The first gap of a non-separable three-dimensional optical lattice, without searching the zone

An atom in the infinite continuum has H = −(∂x² + ∂y² + 1.5∂z²) + V, of period 2π in each coordinate, with

V = −C₁ − C₂ − 0.8 C₃ + 0.8 C₄ − 1.5 C₅ + 0.5 C₆
C₁ = cos x
C₂ = cos y
C₃ = cos z
C₄ = cos x cos y
C₅ = cos x cos z
C₆ = cos x cos y cos z

All quantities are dimensionless, and Eₙ(k) is the nth Bloch level. Bound Δ = min E₂(k) − max E₁(k).

Bounds are rounded outwards (lower ones down, upper ones up). Percentages and bounds on Δ come from the printed numbers.

First compare with separable potentials. For factors in [−1, 1], a product falls short of 1 by at most the sum of their shortfalls, and is at most the mean of their squares. Both bounds are exact at the origin:

−1 + cos x + cos y ≤ C₄ ≤ 1/2 + (1/4) cos 2x + (1/4) cos 2y
−1 + cos x + cos z ≤ C₅ ≤ 1/2 + (1/4) cos 2x + (1/4) cos 2z
−2 + cos x + cos y + cos z ≤ C₆ ≤ 1/2 + (1/6) cos 2x + (1/6) cos 2y + (1/6) cos 2z
V ≥ V₋ = −2.55 + 0.3 cos x − 0.375 cos 2x + 0.3 cos y − 0.3 cos z − 0.375 cos 2z
V ≤ V₊ = 2.15 − 2.5 cos x + (17/60) cos 2x − cos y + (17/60) cos 2y − 2.3 cos z + (1/12) cos 2z

Their bands are sums of one-dimensional bands, whose edges are periodic or antiperiodic levels. Leaving out the constants:

axis | V₋: band 1 starts above | V₋: band 2 starts above | V₊: band 1 ends below
x | −0.074 | 0.393 | −1.349
y | −0.044 | 0.387 | −0.301
z | −0.048 | 0.520 | −1.058

So E₁ ≤ 2.15 − 1.349 − 0.301 − 1.058 = −0.558 and, exciting along y, E₂ ≥ −2.55 − 0.074 + 0.387 − 0.048 = −2.285. These bounds overlap, so they don't decide whether there is a gap.

Next put walls at x, y, z = ±π. Every Bloch state is allowed by free (Neumann) walls, and every state within hard (Dirichlet) walls obeys any Bloch condition. So at all k, E₂ is at least the second free level N₂, and E₁ at most the first hard level D₁. The box's states separate by parity. Term by term V ≥ −(1×1 + 1×1 + 0.8×1 + 0.8×1 + 1.5×1 + 0.5×1) = −5.6, and subdividing the cell proves V ≥ v = −3.61.

The factor cosⁿ(x/2) vanishes on the walls, and has ⟨−∂x²⟩ = n²/(8n − 4) and ⟨cos hx⟩ = n!²/[(n − h)!(n + h)!]. The product with n = 3, 1 and 2 has kinetic energy 9/20 + 1/4 + 1/2, and ⟨C₁⟩ = 3/4, ⟨C₂⟩ = 1/2, ⟨C₃⟩ = 2/3, ⟨C₄⟩ = 3/8, ⟨C₅⟩ = 1/2 and ⟨C₆⟩ = 1/4. So D₁ ≤ −0.908.

N₂ is the least of the second all-even free level and the other parities' lowest ones.

In large bases of sines and cosines, Ritz's method and a Schur complement, with V ≥ −3.61 on the omitted functions, give:

walls | first function | its energy | lowest level | second level
free | 1 | 0 | [−1.210, −1.209] | [−0.232, −0.231]
free | sin(z/2) | 0.775 | [0.241, 0.242] | –
free | sin(y/2) | 0.75 | [−0.86128, −0.86127] | –
free | sin(x/2) | 0.75 | [−0.059, −0.058] | –
free | sin(y/2) sin(z/2) | 1.525 | [0.957, 0.958] | –
free | sin(x/2) sin(z/2) | 1.15 | [0.566, 0.567] | –
free | sin(x/2) sin(y/2) | 1.7 | [0.901, 0.902] | –
free | sin(x/2) sin(y/2) sin(z/2) | 2.0375 | [1.708, 1.709] | –
hard | cos(x/2) cos(y/2) cos(z/2) | −0.6375 | [−0.97178, −0.97177] | –

So N₂ ≥ −0.86128, from the sin(y/2) level, D₁ ≤ −0.97177, and Δ ≥ 0.11049. Conversely, E₂ ≤ −0.86127 at k = (0, 1/2, 0) and E₁ ≥ −0.97178 at (1/2, 1/2, 1/2), so Δ ≤ 0.11051. Reflected in the walls, a box's states are Bloch states, and here the walls lose nothing within the precision. Smaller bases, with at least one function for each level, fall short of that upper bound on Δ as follows.

kinetic energy up to | free functions | N₂ ≥ | D₁ ≤ | Δ ≥ | relative shortfall | time
1 | 10 | −2.75 | −0.63 | −2.12 | 2018% | 0.1 s
2.5 | 28 | −2.01 | −0.63 | −1.38 | 1349% | 0.2 s
5 | 65 | −0.97 | −0.93 | −0.04 | 136% | 68 ms
10 | 158 | −0.8647 | −0.9707 | 0.1060 | 4.1% | 0.1 s
20 | 400 | −0.86128 | −0.97177 | 0.11049 | 0.018% | 0.1 s

Moving one pair of walls to 0 and 2π gives N₂ ≥ −1.193 and D₁ ≤ 0.166 for x; N₂ ≥ −1.039 and D₁ ≤ −0.834 for y; N₂ ≥ −1.172 and D₁ ≤ 0.497 for z. Each of these fails to separate the bands.